A particle in a wavy disc with the harmonics 1, 2 and 5

A hard wall follows (ρ cos t, ρ sin t), with ρ = 1 + 0.2 cos t − 0.1 cos 2t + 0.05 cos 5t. Bound the lowest eigenvalue λ of the continuum −∇² inside.

Bounds, including those on the sums u and v, are rounded outwards (lower ones down, upper ones up). Percentages come from the printed bounds.

The area is 1.02625π, so Faber–Krahn gives λ ≥ 5.635. In polar coordinates, these two sums solve −∇²ψ = k²ψ exactly, for k = 2.38 and 2.46:

u = J₀(2.38r) + 0.5 J₁(2.38r) cos θ − 0.26 J₂(2.38r) cos 2θ + 0.15 J₃(2.38r) cos 3θ − 0.53 J₄(2.38r) cos 4θ + 4.8 J₅(2.38r) cos 5θ − 8.2 J₆(2.38r) cos 6θ + 30 J₇(2.38r) cos 7θ
v = J₀(2.46r) + 0.58 J₁(2.46r) cos θ − 0.34 J₂(2.46r) cos 2θ + 0.25 J₃(2.46r) cos 3θ − 0.83 J₄(2.46r) cos 4θ + 4.8 J₅(2.46r) cos 5θ − 7.9 J₆(2.46r) cos 6θ + 25 J₇(2.46r) cos 7θ

Along the part of the wall that symmetry doesn't repeat, with each term rounded to four decimals and left out if that gives zero:

t | r | u on the wall | v on the wall
0° | 1.150 | −0.1586 + 0.2150 − 0.1229 + 0.0391 − 0.0526 + 0.1395 − 0.0570 + 0.0422 = 0.0447 | −0.1968 + 0.2320 − 0.1631 + 0.0695 − 0.0915 + 0.1609 − 0.0657 + 0.0436 = −0.0111
15° | 1.120 | −0.1266 + 0.2184 − 0.1049 + 0.0262 − 0.0241 + 0.0321 − 0.0092 = 0.0119 | −0.1659 + 0.2379 − 0.1396 + 0.0467 − 0.0420 + 0.0371 − 0.0095 = −0.0353
30° | 1.080 | −0.0826 + 0.2074 − 0.0592 + 0.0214 − 0.0917 + 0.0404 − 0.0242 = 0.0115 | −0.1230 + 0.2284 − 0.0791 + 0.0374 − 0.1061 + 0.0466 − 0.0251 = −0.0209
45° | 1.106 | −0.1119 + 0.1632 − 0.0256 + 0.0464 − 0.0832 + 0.0231 = 0.0120 | −0.1516 + 0.1785 − 0.0456 + 0.0808 − 0.0961 + 0.0239 = −0.0101
60° | 1.175 | −0.1836 + 0.1027 + 0.0621 − 0.0408 + 0.0282 + 0.0766 − 0.0640 + 0.0243 = 0.0055 | −0.2207 + 0.1098 + 0.0821 − 0.0723 + 0.0489 + 0.0882 − 0.0738 + 0.0251 = −0.0127
75° | 1.187 | −0.1949 + 0.0520 + 0.1079 − 0.0294 − 0.0290 + 0.1543 − 0.0500 = 0.0109 | −0.2315 + 0.0553 + 0.1425 − 0.0521 − 0.0504 + 0.1777 − 0.0516 = −0.0101
90° | 1.100 | −0.1052 + 0.1199 − 0.0455 + 0.0447 = 0.0139 | −0.1451 + 0.1598 − 0.0794 + 0.0516 = −0.0131
105° | 0.987 | 0.0299 − 0.0687 + 0.0951 + 0.0200 − 0.0158 − 0.0682 + 0.0148 = 0.0071 | −0.0114 − 0.0772 + 0.1282 + 0.0359 − 0.0277 − 0.0792 + 0.0154 = −0.0160
120° | 0.925 | 0.1095 − 0.1389 + 0.0514 + 0.0244 + 0.0127 − 0.0263 − 0.0170 − 0.0050 = 0.0108 | 0.0688 − 0.1578 + 0.0696 + 0.0439 + 0.0222 − 0.0306 − 0.0197 − 0.0052 = −0.0088
135° | 0.894 | 0.1510 − 0.1999 + 0.0159 + 0.0225 + 0.0318 − 0.0056 = 0.0157 | 0.1109 − 0.2281 + 0.0287 + 0.0395 + 0.0370 − 0.0059 = −0.0179
150° | 0.820 | 0.2517 − 0.2509 − 0.0445 + 0.0083 + 0.0261 + 0.0086 + 0.0039 = 0.0032 | 0.2138 − 0.2891 − 0.0606 + 0.0146 + 0.0305 + 0.0100 + 0.0040 = −0.0768
165° | 0.707 | 0.4076 − 0.2785 − 0.0625 − 0.0088 − 0.0048 − 0.0039 + 0.0004 = 0.0495 | 0.3749 − 0.3248 − 0.0858 − 0.0160 − 0.0085 − 0.0045 + 0.0004 = −0.0643
180° | 0.650 | 0.4855 − 0.2820 − 0.0634 − 0.0099 − 0.0070 − 0.0100 − 0.0022 − 0.0009 = 0.1101 | 0.4560 − 0.3305 − 0.0873 − 0.0181 − 0.0124 − 0.0117 − 0.0026 − 0.0010 = −0.0076

A fine grid with a bound on the second derivative proves u ≥ 0.0029 and v ≤ −0.0075 on the whole wall. As v(0) = 1, a nodal domain of v lies inside, so λ ≤ 2.46² = 6.0516. If u were negative somewhere inside, that nodal domain would have the level 2.38², and so by Faber–Krahn an area of at least 1.020π. For r ≤ 0.1, |Jₘ(x)| ≤ (x/2)ᵐ/m! gives u ≥ J₀(0.238) − 0.062 > 0. The remaining area 1.01625π is too small. So u is positive, and by Barta λ ≥ 2.38² = 5.6644. Linear programs for the coefficients, which must leave a margin for the gaps in the grid, give:

highest order | lower | upper | gap/upper | time
0 | 4.0 | 13.7 | 71% | 0.2 s
1 | 4.64 | 7.12 | 35% | 0.4 s
2 | 5.21 | 6.43 | 19% | 0.2 s
4 | 5.25 | 6.40 | 18% | 0.3 s
7 | 5.70 | 5.98 | 4.7% | 0.5 s
11 | 5.77 | 5.91 | 2.4% | 0.9 s
17 | 5.810 | 5.870 | 1.0% | 1.6 s

The best lower bound, 5.810, beats Faber–Krahn by 3.1%.